14 + 4 unequal charges on the sphere S² with the Coulomb repulsion 1/r

18 classical particles lie on the unit sphere in ℝ³: 14 of kind A with charge q = 1 and 4 of kind B with charge q = 2. A pair at chord distance r has the energy qq′ times 1/r. Enclose the lowest total energy E₀.

Bounds are rounded outwards (lower ones down, upper ones up). Unless stated otherwise, gaps come from the printed bounds.

With t = x·y = 1 − r²/2, two unit charges have f(t) = 1/(2 − 2t)^(1/2). The zonal polynomials of S² are P₁ = t, P₂ = (3t² − 1)/2, P₃ = (5t³ − 3t)/2, P₄ = (35t⁴ − 30t² + 3)/8, … By the addition theorem, Σ_ij z_i z_j P_k(t_ij) ≥ 0 for any weights z.

First take z = q. Then any h = Σ c_k P_k ≤ f with c₁, c₂, … ≥ 0 gives E₀ ≥ [484c₀ − 30h(1)]/2, as Σq = 22 and Σq² = 30. That is the Delsarte–Yudin problem for M = 242/15 ≈ 16.133 equal particles. If their low multipoles vanished, a particle's partners would have Σ t^j = M⟨t^j⟩ − 1, with the uniform average ⟨t^j⟩, that is −1, 4.3778, −1, 2.2267, −1, 1.3048, … The best h of degree m touches f at the nodes t of their Gauss or Radau rule, with weights w, and proves 15 Σ w f. The table uses the unrounded t and w.
m | t (w) | f(t) | lower bound
1 | −0.066 (15.13) | 0.6848 | 155.4
2 | −1 (3.73), 0.239 (11.41) | 0.5000, 0.8106 | 166.64
3 | −0.616 (7.34), 0.452 (7.8) | 0.5562, 0.9549 | 172.88
4 | −1 (1.57), −0.373 (7.37), 0.536 (6.19) | 0.5000, 0.6035, 1.038 | 174.93
5 | −0.822 (3.58), −0.177 (6.27), 0.578 (5.28) | 0.5239, 0.6517, 1.089 | 175.681
6 | −1 (0.12), −0.808 (3.54), −0.171 (6.21), 0.579 (5.26) | 0.5000, 0.5258, 0.6533, 1.090 | 175.691

A single h touches f at the same t for all pairs, whatever their charges. Instead give pairs of the kinds a and b their own h_ab = c_ab + Σ G_k[a, b] P_k ≤ f. If the matrices G_k are positive semidefinite, each multipole term T_k = ½ Σ_ij q_i q_j G_k[a_i, a_j] P_k(t_ij) is nonnegative, and E is a constant plus Σ_pairs qq′(f − h_ab) + Σ T_k. A certificate of degree 4, checked in interval arithmetic, is
h_AA = 0.84898 + 0.5874 P₁ + 0.3599 P₂ + 0.1921 P₃ + 0.0704 P₄
h_AB = 0.83901 + 0.5474 P₁ + 0.3084 P₂ + 0.142 P₃ + 0.0419 P₄
h_BB = 0.82639 + 0.5102 P₁ + 0.2643 P₂ + 0.1055 P₃ + 0.025 P₄
The G_k pass an exact positivity test, with determinants 4.5×10⁻⁵, 1.1×10⁻⁵, 0.00010, 4.4×10⁻⁶. The constant is qq′c_ab for each pair, less ½q² Σ_k G_k[a, a] for each particle:
E₀ ≥ 91 × 0.84898 + 112 × 0.83901 + 24 × 0.82639 − 7 × 1.2098 − 8 × 0.905 = 175.35106.

Semidefinite programs give the best certificates. The middle columns are the dual optimum's nearest shell with at least 0.05 partners, as t (partners), and are uncertified.
degree | A around A | A around B | B around B | lower bound | seconds
1 | −0.031 (13) | −0.08 (14) | −0.132 (3) | 155.5 | 0.09
2 | 0.288 (10.18) | 0.218 (9.8) | 0.14 (2.72) | 166.77 | 0.1
4 | 0.61 (5.26) | 0.497 (5.65) | 0.368 (1.58) | 175.36 | 0.2
5 | 0.67 (4.04) | 0.53 (5.45) | 0.368 (1.24) | 176.309 | 0.3
7 | 0.675 (3.4) | 0.557 (6.07) | 0.404 (0.14) | 176.529 | 0.4
12 | 0.68 (3.26) | 0.555 (6.27) | −0.31 (2.88) | 176.5436 | 0.7
20 | 0.68 (3.26) | 0.555 (6.27) | −0.31 (2.88) | 176.5437 | 1.1

The best of 800 numerical descents (point group C2) has its nearest pairs in these ranges (up to four in a row).
pairs | t (partners) | energy of all such pairs
A around A | 0.73 to 0.59 (3.71), 0.22 to 0.21 (0.43), 0.15 to −0.05 (3.43), −0.16 to −0.24 (0.86) | 73.77163
A around B | 0.58 to 0.49 (5), −0.02 to −0.06 (1.5), −0.12 to −0.15 (1.5), −0.22 (1.5) | 85.64085
B around B | 0.45 (1), −0.25 to −0.27 (1.5), −0.95 (0.5) | 17.22076
So 176.5437 ≤ E₀ ≤ 176.6333. Relative to the correlation energy (the 50.37 saved over random positions), the gap is 1.9% with a single h of degree 6, and with matrices 42% at degree 1, 20% at 2, 2.5% at 4, 0.64% at 5, 0.21% at 7, 0.18% at 12 and 0.18% at 20.

From unrounded values, the last gap comes from f − h on AA pairs (33%), f − h on BB pairs (11%), f − h on AB pairs (11%), T₆ (7%) and other terms, each no larger (38% in all). In the degree-20 certificate, the top eigenvectors of G₁, G₂, …, times the charges, weight a B 1.82, 1.63, 1.38, 1.05, 0.63, −0.02 times as much as an A, against the charge ratio 2.